27 free fermions in a polyomino of 14 squares

A · · · ·
B C D E F
G H I J K
L M N · ·

A to N are unit squares. Spinless fermions fill the lowest 27 levels λₙ of the continuum −∇² in their union, which has hard walls. Bound each level and the total energy. Which particle numbers close a shell?

Bounds, including those on the gaps between levels, are rounded outwards (lower ones down, upper ones up). Gaps and percentages come from the printed bounds.

With area 14, the Li–Yau bound on the sum is 2π×27²/14 ≥ 327.1. Cutting the region into rectangles, and freeing each side that isn't entirely wall, lowers every level. A rectangle's levels are π² times the sum of (half-waves/length)² along x and y:

piece | size | hard on | levels/π²
A | 1×1 | left, right, top | 1 + (1/2)² = 5/4; too high: 1 + (3/2)² = 13/4
BCDGHILMN | 3×3 | left, bottom | (1/6)² + (1/6)² = 1/18; (1/6)² + (1/2)² = 5/18; (1/2)² + (1/6)² = 5/18; (1/2)² + (1/2)² = 1/2; (1/6)² + (5/6)² = 13/18; (5/6)² + (1/6)² = 13/18; (1/2)² + (5/6)² = 17/18; (5/6)² + (1/2)² = 17/18; (1/6)² + (7/6)² = 25/18; (5/6)² + (5/6)² = 25/18; (7/6)² + (1/6)² = 25/18; (1/2)² + (7/6)² = 29/18; (7/6)² + (1/2)² = 29/18; (5/6)² + (7/6)² = 37/18; (7/6)² + (5/6)² = 37/18; (1/6)² + (3/2)² = 41/18; (3/2)² + (1/6)² = 41/18; (1/2)² + (3/2)² = 5/2; (3/2)² + (1/2)² = 5/2; too high: (7/6)² + (7/6)² = 49/18
EFJK | 2×2 | right, bottom, top | (1/4)² + (1/2)² = 5/16; (3/4)² + (1/2)² = 13/16; (1/4)² + 1 = 17/16; (3/4)² + 1 = 25/16; (5/4)² + (1/2)² = 29/16; (1/4)² + (3/2)² = 37/16; (5/4)² + 1 = 41/16; too high: (3/4)² + (3/2)² = 45/16

Hard partitions raise every level:

piece | size | levels/π²
A | 1×1 | 1 + 1 = 2; too high: 1 + 2² = 5
BCDGHILMN | 3×3 | (1/3)² + (1/3)² = 2/9; (1/3)² + (2/3)² = 5/9; (2/3)² + (1/3)² = 5/9; (2/3)² + (2/3)² = 8/9; (1/3)² + 1 = 10/9; 1 + (1/3)² = 10/9; (2/3)² + 1 = 13/9; 1 + (2/3)² = 13/9; (1/3)² + (4/3)² = 17/9; (4/3)² + (1/3)² = 17/9; 1 + 1 = 2; (2/3)² + (4/3)² = 20/9; (4/3)² + (2/3)² = 20/9; 1 + (4/3)² = 25/9; (4/3)² + 1 = 25/9; (1/3)² + (5/3)² = 26/9; (5/3)² + (1/3)² = 26/9; (2/3)² + (5/3)² = 29/9; (5/3)² + (2/3)² = 29/9; too high: (4/3)² + (4/3)² = 32/9
EFJK | 2×2 | (1/2)² + (1/2)² = 1/2; (1/2)² + 1 = 5/4; 1 + (1/2)² = 5/4; 1 + 1 = 2; (1/2)² + (3/2)² = 5/2; (3/2)² + (1/2)² = 5/2; 1 + (3/2)² = 13/4; (3/2)² + 1 = 13/4; too high: (1/2)² + 2² = 17/4

Crouzeix–Raviart levels μₙ on triangles of diameter at most h give 1/λₙ ≤ 1/μₙ + (0.1893h)² (Liu). This proves λ₂₉ ≥ 32.7, which lets the Lehmann–Goerisch method turn 28 piecewise polynomial Ritz functions into lower bounds. Level by level, there are four lower bounds and two upper ones:

n | ≥ cut | ≥ enclosing 5×4 box | ≥ Liu | ≥ Lehmann | ≤ Ritz | ≤ partitioned
1 | 0.54 | 1.01 | 1.88 | 1.89332 | 1.89333 | 2.20
2 | 2.74 | 2.19 | 3.44 | 3.45139 | 3.45140 | 4.94
3 | 2.74 | 2.86 | 5.14 | 5.16240 | 5.16242 | 5.49
4 | 3.08 | 4.04 | 5.30 | 5.31758 | 5.31759 | 5.49
5 | 4.93 | 4.16 | 7.59 | 7.62050 | 7.62051 | 8.78
6 | 7.12 | 5.94 | 8.46 | 8.51542 | 8.51544 | 10.97
7 | 7.12 | 6.02 | 10.07 | 10.13478 | 10.13480 | 10.97
8 | 8.01 | 6.93 | 10.94 | 10.99724 | 10.99725 | 12.34
9 | 9.32 | 7.13 | 11.55 | 11.61071 | 11.61072 | 12.34
10 | 9.32 | 8.78 | 12.45 | 12.52524 | 12.52526 | 14.26
11 | 10.48 | 9.10 | 13.28 | 13.35678 | 13.35680 | 14.26
12 | 12.33 | 10.26 | 14.89 | 14.98125 | 14.98127 | 18.65
13 | 13.70 | 10.48 | 16.18 | 16.29475 | 16.29477 | 18.65
14 | 13.70 | 11.44 | 16.56 | 16.67411 | 16.67413 | 19.74
15 | 13.70 | 11.86 | 18.39 | 18.55390 | 18.55393 | 19.74
16 | 15.42 | 12.33 | 19.60 | 19.73920 | 19.73921 | 19.74
17 | 15.90 | 13.42 | 19.80 | 19.99134 | 19.99139 | 21.94
18 | 15.90 | 14.82 | 20.89 | 21.08470 | 21.08477 | 21.94
19 | 17.88 | 15.42 | 21.81 | 22.02228 | 22.02236 | 24.68
20 | 20.28 | 15.81 | 23.37 | 23.62325 | 23.62337 | 24.68
21 | 20.28 | 16.18 | 24.27 | 24.48596 | 24.48622 | 27.42
22 | 22.48 | 16.67 | 25.28 | 25.53877 | 25.53908 | 27.42
23 | 22.48 | 17.00 | 26.74 | 27.08116 | 27.08150 | 28.52
24 | 22.82 | 18.97 | 27.42 | 27.75283 | 27.75337 | 28.52
25 | 24.67 | 19.73 | 27.78 | 28.14567 | 28.14624 | 31.81
26 | 24.67 | 19.76 | 28.64 | 28.95312 | 28.95446 | 31.81
27 | 25.29 | 19.96 | 30.17 | 30.57055 | 30.57305 | 32.08

Below, bracketing sums the cut and partitioned columns, and the finer Liu row and the last row sum theirs. The other rows are separate runs. Rows with a polynomial degree use Lehmann–Goerisch and Ritz, on meshes that are plain or graded towards the re-entrant corners. Liu's totals are compared with the last upper bound.

method | size | total ≥ | total ≤ | gap/upper | time
bracketing | 3 and 3 pieces | 366 | 500 | 27% | –
Liu, h = 0.35 | 636 edges | 400.0 | – | 12% | 80 ms
Liu, h = 0.088 | 10608 edges | 451.8 | – | 0.94% | 2.2 s
degree 2 | 189 functions | no bound, as Ritz value 28 is 33.22 | 475.4 | – | 20 ms
degree 3 | 451 functions | 449.8 | 457.2 | 1.6% | 70 ms
degree 3, graded | 655 functions | 451.3 | 457.0 | 1.2% | 80 ms
degree 5, graded | 2471 functions | 456.0782 | 456.0847 | 0.0014% | 0.4 s

With λ₂₈ ≥ 31.01181, the lower bounds' mean spacing is 1.08. The widest proved gaps follow four particles (at least 2.30, or 2.1 spacings), 14 particles (at least 1.87, or 1.7 spacings) and two particles (at least 1.71, or 1.6 spacings). Even the narrowest, after three particles, is at least 0.15, so all 27 levels are simple.